Casimir bounds for a Heisenberg magnet on a graph of nine sites and 15 bonds

Site i has spin sᵢ and spin vector Sᵢ (ħ = 1). Enclose the lowest eigenvalue E₀ of
  (a) H = 3S₁·S₂ + 3S₁·S₃ + S₁·S₄ + S₁·S₅ + 3S₂·S₆ + 3S₃·S₇ + 3S₄·S₅ + S₄·S₆ + 3S₄·S₈ + S₅·S₇ + 3S₅·S₈ + S₆·S₈ + 3S₆·S₉ + S₇·S₈ + 3S₇·S₉, with all spins 1/2
  (b) H = 2S₁·S₂ + 2S₁·S₃ + 3S₁·S₄ + 3S₁·S₅ + 2S₂·S₆ + 2S₃·S₇ + S₄·S₅ + 3S₄·S₆ + S₄·S₈ + 3S₅·S₇ + S₅·S₈ + 3S₆·S₈ + 2S₆·S₉ + 3S₇·S₈ + 2S₇·S₉, with all spins 1

(a) Giving each term its own lowest eigenvalue, E₀ ≥ −99/4. Larger blocks can do better, and the addition of angular momenta solves some of them.

If the spins of two groups of sites add up to p ≥ q, the scalar product of their spin vectors is at least −q(p + 1). Allowing stars (a site with some of its neighbours), write H as the sum of the left sides in
  S₁·(S₂ + S₃ + S₄ + S₅) ≥ −(1/2)·3 = −3/2
  2S₂·(S₁ + S₆) ≥ −2·(1/2)·2 = −2
  2S₃·(S₁ + S₇) ≥ −2
  (3/2)S₄·(S₅ + S₈) ≥ −(3/2)·(1/2)·2 = −3/2
  (3/2)S₅·(S₄ + S₈) ≥ −3/2
  S₆·(S₂ + S₄ + S₈ + S₉) ≥ −3/2
  S₇·(S₃ + S₅ + S₈ + S₉) ≥ −3/2
  (3/2)S₈·(S₄ + S₅) ≥ −3/2
  2S₉·(S₆ + S₇) ≥ −2
The shared terms add up: 1 + 2 = 3 for S₁·S₂, S₁·S₃, S₆·S₉, S₇·S₉; 2 + 1 = 3 for S₂·S₆, S₃·S₇; 3/2 + 3/2 = 3 for S₄·S₅, S₄·S₈, S₅·S₈. So E₀ ≥ −15.

Over all pairs of a group with total spin S, Σ Sᵢ·Sⱼ = [S(S+1) − Σ sᵢ(sᵢ+1)]/2. Allowing fully connected groups, write H as the sum of the left sides in
  2S₁·(S₂ + S₃) ≥ −2
  S₁·(S₂ + S₃ + S₄ + S₅) ≥ −3/2
  2S₆·(S₂ + S₉) ≥ −2
  S₆·(S₂ + S₄ + S₈ + S₉) ≥ −3/2
  2S₇·(S₃ + S₉) ≥ −2
  S₇·(S₃ + S₅ + S₈ + S₉) ≥ −3/2
  3[S₄·S₅ + S₄·S₈ + S₅·S₈] ≥ 3(3/4 − 3·(3/4))/2 = −9/4
Here 2 + 1 = 3 for S₁·S₂, S₁·S₃, S₂·S₆, S₆·S₉, S₃·S₇, S₇·S₉. So E₀ ≥ −51/4 = −12.75. Allowing bipartite blocks (two groups with every bond between them) gains nothing.

For an upper bound, take a + b, where a = (1,2)(3,7)(4,5)(6,9), b = (1,3)(2,6)(4,5)(7,9) are products of singlets (↑↓ − ↓↑)/√2, with the free spin up. Between two of them, Sᵢ·Sⱼ is −3/4 or 3/4 times the overlap if their bonds link i to j in an odd or even number of steps, and otherwise 0. So
  ⟨a|H|a⟩ = (3/4)(−3 − 3 − 3 − 3) = −9
  ⟨a|b⟩ = 1/4, ⟨a|H|b⟩ = (3/16)(−3 − 3 − 3 − 3 − 3 − 3 − 3) = −63/16
  ⟨b|H|b⟩ = (3/4)(−3 − 3 − 3 − 3) = −9
and ⟨H⟩ = [−9 + 2·(−63/16) − 9]/[1 + 2·(1/4) + 1] = −10.35.

Hence −12.75 ≤ E₀ ≤ −10.35, a gap of 23% of the trial energy's depth below the spectrum's mean (at 0). Numerically (uncertified) E₀ ≈ −10.9206, so the lower bound has 76% of the slack.

(b) Term by term, E₀ ≥ −66.

Allowing stars, write H as the sum of the left sides in
  2S₁·(S₂ + S₃ + S₄ + S₅) ≥ −2·1·5 = −10
  (1/2)S₄·(S₁ + S₆) ≥ −(1/2)·1·3 = −3/2
  (1/2)S₄·(S₁ + S₅ + S₆ + S₈) ≥ −(1/2)·1·5 = −5/2
  (1/2)S₅·(S₁ + S₇) ≥ −3/2
  (1/2)S₅·(S₁ + S₄ + S₇ + S₈) ≥ −5/2
  2S₆·(S₂ + S₄ + S₈ + S₉) ≥ −10
  2S₇·(S₃ + S₅ + S₈ + S₉) ≥ −10
  (1/2)S₈·(S₆ + S₇) ≥ −3/2
  (1/2)S₈·(S₄ + S₅ + S₆ + S₇) ≥ −5/2
Here 2 + 1/2 + 1/2 = 3 for S₁·S₄, S₁·S₅, S₆·S₈, S₇·S₈; 1/2 + 1/2 + 2 = 3 for S₄·S₆, S₅·S₇; 1/2 + 1/2 = 1 for S₄·S₅, S₄·S₈, S₅·S₈. So E₀ ≥ −42.

Allowing fully connected groups, write H as the sum of the left sides in
  2S₁·(S₂ + S₃ + S₄ + S₅) ≥ −10
  2S₆·(S₂ + S₄ + S₈ + S₉) ≥ −10
  2S₇·(S₃ + S₅ + S₈ + S₉) ≥ −10
  S₁·S₄ + S₁·S₅ + S₄·S₅ ≥ (0 − 3·2)/2 = −3
  S₄·S₆ + S₄·S₈ + S₆·S₈ ≥ −3
  S₅·S₇ + S₅·S₈ + S₇·S₈ ≥ −3
Here 2 + 1 = 3 for S₁·S₄, S₁·S₅, S₄·S₆, S₆·S₈, S₅·S₇, S₇·S₈. So E₀ ≥ −39. Allowing bipartite blocks gains nothing.

For an upper bound, take the state with
  S₂ + S₃ + S₄ + S₅ + S₈ + S₉ (spin 6) and S₁ + S₆ + S₇ (spin 3) coupled to spin 3 up, with scalar product −21 and ⟨S₁ᶻ⟩ = ⟨S₆ᶻ⟩ = ⟨S₇ᶻ⟩ = −3/4, ⟨S₂ᶻ⟩ = ⟨S₃ᶻ⟩ = ⟨S₄ᶻ⟩ = ⟨S₅ᶻ⟩ = ⟨S₈ᶻ⟩ = ⟨S₉ᶻ⟩ = 7/8
In a group of sites at its largest spin p, Sᵢ acts as sᵢ/p times the group's spin, and an inner bond gives sᵢsⱼ. The moments follow from a rule: if spins p and q are coupled to total spin S with Sᶻ = S, the first has the mean z component [S(S+1) + p(p+1) − q(q+1)]/(2S + 2). This gives ⟨H⟩ = 2·(−7/6) + 2·(−7/6) + 3·(−7/6) + 3·(−7/6) + 2·(−7/6) + 2·(−7/6) + 1 + 3·(−7/6) + 1 + 3·(−7/6) + 1 + 3·(−7/6) + 2·(−7/6) + 3·(−7/6) + 2·(−7/6) = −32.

Hence −39 ≤ E₀ ≤ −32, a gap of 22% of the trial energy's depth below the spectrum's mean (at 0). Numerically E₀ ≈ −34.3155, so the lower bound has 67% of the slack.